Testing the textbook uncertainty estimate for a quartic-plus-sextic potential in three dimensions

(a) A particle in three dimensions has H = −∇² + V with V = 4r⁶ − r⁴ (ħ²/2m = 1). E₀ is its lowest energy. The kinetic energy here is at least (9/4)/⟨r²⟩. Let C be the minimum over s > 0 of F = 9/(4s²) + V(s). Prove or refute the claim E₀ ≥ C.
(b) E₀ is its lowest energy with angular momentum ℓ = 1. The kinetic energy here is at least (25/4)/⟨r²⟩. Let C be the minimum over s > 0 of F = 25/(4s²) + V(s). The rest is as in (a).

Bounds, including those on C, are rounded outwards (lower ones down, upper ones up). Gaps and percentages come from the rounded numbers as printed.

(a) The ground state has no node, so work among radial states. Here ∇²ψ = ψ″ + 2ψ′/r, with weight r².

Jensen's inequality would settle it if V were convex in r², but −r⁴ is concave in it. Here F = 4s⁶ − s⁴ + 9/(4s²), and
  s²(F − 61/15) = 4s⁸ − s⁶ − 61s²/15 + 9/4 = s²(s² − 2/3)²(4s² + 13/3) + 4(s² − 3/4)² + s²/135 ≥ 0
while F(5/6) = 15625/11664 − 625/1296 + 81/25 = 74674/18225 < 4.10. So C is at most that, and at least 61/15 > 4.06.

For real W(r), integrating ‖ψ′ + Wψ‖² by parts gives H = A†A + U, with A = d/dr + W and U = V + div W − W², where div W = W′ + 2W/r (it is enough to treat ψ that vanish near r = 0). As A†A ≥ 0, E₀ ≥ inf U, and a number lies under U if the difference can be written with no negative term. With W = br³ + ar, U = (4 − b²)r⁶ − (2ab + 1)r⁴ + (5b − a²)r² + 3a, and inf U is largest near a = 1.81 and b = 1.10. For W = 6r³/5 + 9r/5,
  div W = 6r² + 27/5 and W² = 36r⁶/25 + 108r⁴/25 + 81r²/25
  U = 64r⁶/25 − 133r⁴/25 + 69r²/25 + 27/5
  U − 16/3 = 64r⁶/25 − 133r⁴/25 + 69r²/25 + 1/15 = (64/25)r²(r² − 13/12)² + (17/75)(r² − 55/102)² + 7/9180 ≥ 0
so E₀ ≥ 16/3 > 5.33. That exceeds C, so the claim is true here.

Upper bound. The mean energy of any trial state is at least E₀. The state ψ = e^(−ar²/2) has ⟨rⁿ⁺²⟩/⟨rⁿ⟩ = (n + 3)/(2a), and kinetic energy 3a/2. So ⟨H⟩ = 3a/2 + 105/(2a³) − 15/(4a²), which has a minimum near a = 3.08, and a = 3 gives E₀ ≤ 9/2 + 35/18 − 5/12 = 217/36 < 6.03.

A more flexible state does better. Take ψ = (1 + 3r²/2)φ with φ = e^(−9r²/4), so that ψ′/φ = −27r³/4 − 3r/2. Averaging over the normalized φ², ⟨rⁿ⁺²⟩/⟨rⁿ⟩ = (n + 3)/9, so ⟨r²⟩ = 1/3, ⟨r⁴⟩ = 5/27, ⟨r⁶⟩ = 35/243, ⟨r⁸⟩ = 35/243 and ⟨r¹⁰⟩ = 385/2187. Then
  norm = ⟨9r⁴/4 + 3r² + 1⟩ = 5/12 + 1 + 1 = 29/12
  kinetic = ⟨729r⁶/16 + 81r⁴/4 + 9r²/4⟩ = 105/16 + 15/4 + 3/4 = 177/16
  potential = ⟨9r¹⁰ + 39r⁸/4 + r⁶ − r⁴⟩ = 385/243 + 455/324 + 35/243 − 5/27 = 955/324
and E₀ ≤ (177/16 + 955/324)/(29/12) = 18157/3132 < 5.80.

So 5.33 ≤ E₀ ≤ 5.80, a gap of 8.2% of the zero-point energy (5.74). Numerically (uncertified) E₀ ≈ 5.728. On the same scale the lower bound misses it by 6.9%, and the upper bounds 6.03 and 5.80 by 5.3% and 1.3%. C ≈ 4.096 lies below the numerical E₀ by 28% of that scale.

(b) Writing ψ = rYf(r), with Y a spherical harmonic, makes f a radial function in 5 dimensions, with ∇²f = f″ + 4f′/r and weight r⁴.

Jensen's inequality would settle it if V were convex in r², but −r⁴ is concave in it. Here F = 4s⁶ − s⁴ + 25/(4s²), and
  s²(F − 9) = 4s⁸ − s⁶ − 9s² + 25/4 = (s² − 7/8)²(4s⁴ + 6s² + 87/16) + 2(s² − 261/256)² + 263/32768 ≥ 0
while F(11/12) = 1771561/746496 − 14641/20736 + 900/121 < 9.11. So C is at most that, and at least 9.

For real W(r), integrating ‖f′ + Wf‖² by parts gives H = A†A + U, with A = d/dr + W and U = V + div W − W², where div W = W′ + 4W/r (it is enough to treat f that vanish near r = 0). With W = br² + a, U = 4r⁶ − (b² + 1)r⁴ − 2abr² + 6br − a² + 4a/r, and inf U is largest near a = 0.541 and b = 2.68. For W = 13r²/5 + 3/5,
  div W = 78r/5 + 12/(5r) and W² = 169r⁴/25 + 78r²/25 + 9/25
  U = 4r⁶ − 194r⁴/25 − 78r²/25 + 78r/5 − 9/25 + 12/(5r)
  r(U − 32/3) = 4r⁷ − 194r⁵/25 − 78r³/25 + 78r²/5 − 827r/75 + 12/5 = (r − 1)²[(r − 1/2)²(4r³ + 272r²/25 + 288r/25 + 232/25) + 28r⁴/25 + 13r³/5] + r/75 + 2/25 ≥ 0
so E₀ ≥ 32/3 > 10.66. That exceeds C, so the claim is true here.

Upper bound. The state f = e^(−ar²/2) has ⟨rⁿ⁺²⟩/⟨rⁿ⟩ = (n + 5)/(2a), and kinetic energy 5a/2. So ⟨H⟩ = 5a/2 + 315/(2a³) − 35/(4a²), which has a minimum near a = 3.58, and a = 7/2 gives E₀ ≤ 35/4 + 180/49 − 5/7 = 2295/196 < 11.71.

A more flexible state does better. Take f = (1 + 2r²)φ with φ = e^(−5r²/2), so that f′/φ = −10r³ − r. Averaging over the normalized φ², ⟨rⁿ⁺²⟩/⟨rⁿ⟩ = (n + 5)/10, so ⟨r²⟩ = 1/2, ⟨r⁴⟩ = 7/20, ⟨r⁶⟩ = 63/200, ⟨r⁸⟩ = 693/2000 and ⟨r¹⁰⟩ = 9009/20000. Then
  norm = ⟨4r⁴ + 4r² + 1⟩ = 7/5 + 2 + 1 = 22/5
  kinetic = ⟨100r⁶ + 20r⁴ + r²⟩ = 63/2 + 7 + 1/2 = 39
  potential = ⟨16r¹⁰ + 12r⁸ − r⁴⟩ = 9009/1250 + 2079/500 − 7/20 = 13769/1250
and E₀ ≤ (39 + 13769/1250)/(22/5) = 62519/5500 < 11.37.

So 10.66 ≤ E₀ ≤ 11.37, a gap of 6.3% of the height above the bottom of the well (11.3). Numerically (uncertified) E₀ ≈ 11.278. On the same scale the lower bound misses it by 5.5%, and the upper bounds 11.71 and 11.37 by 3.8% and 0.81%. C ≈ 9.050 lies below the numerical E₀ by 20% of that scale.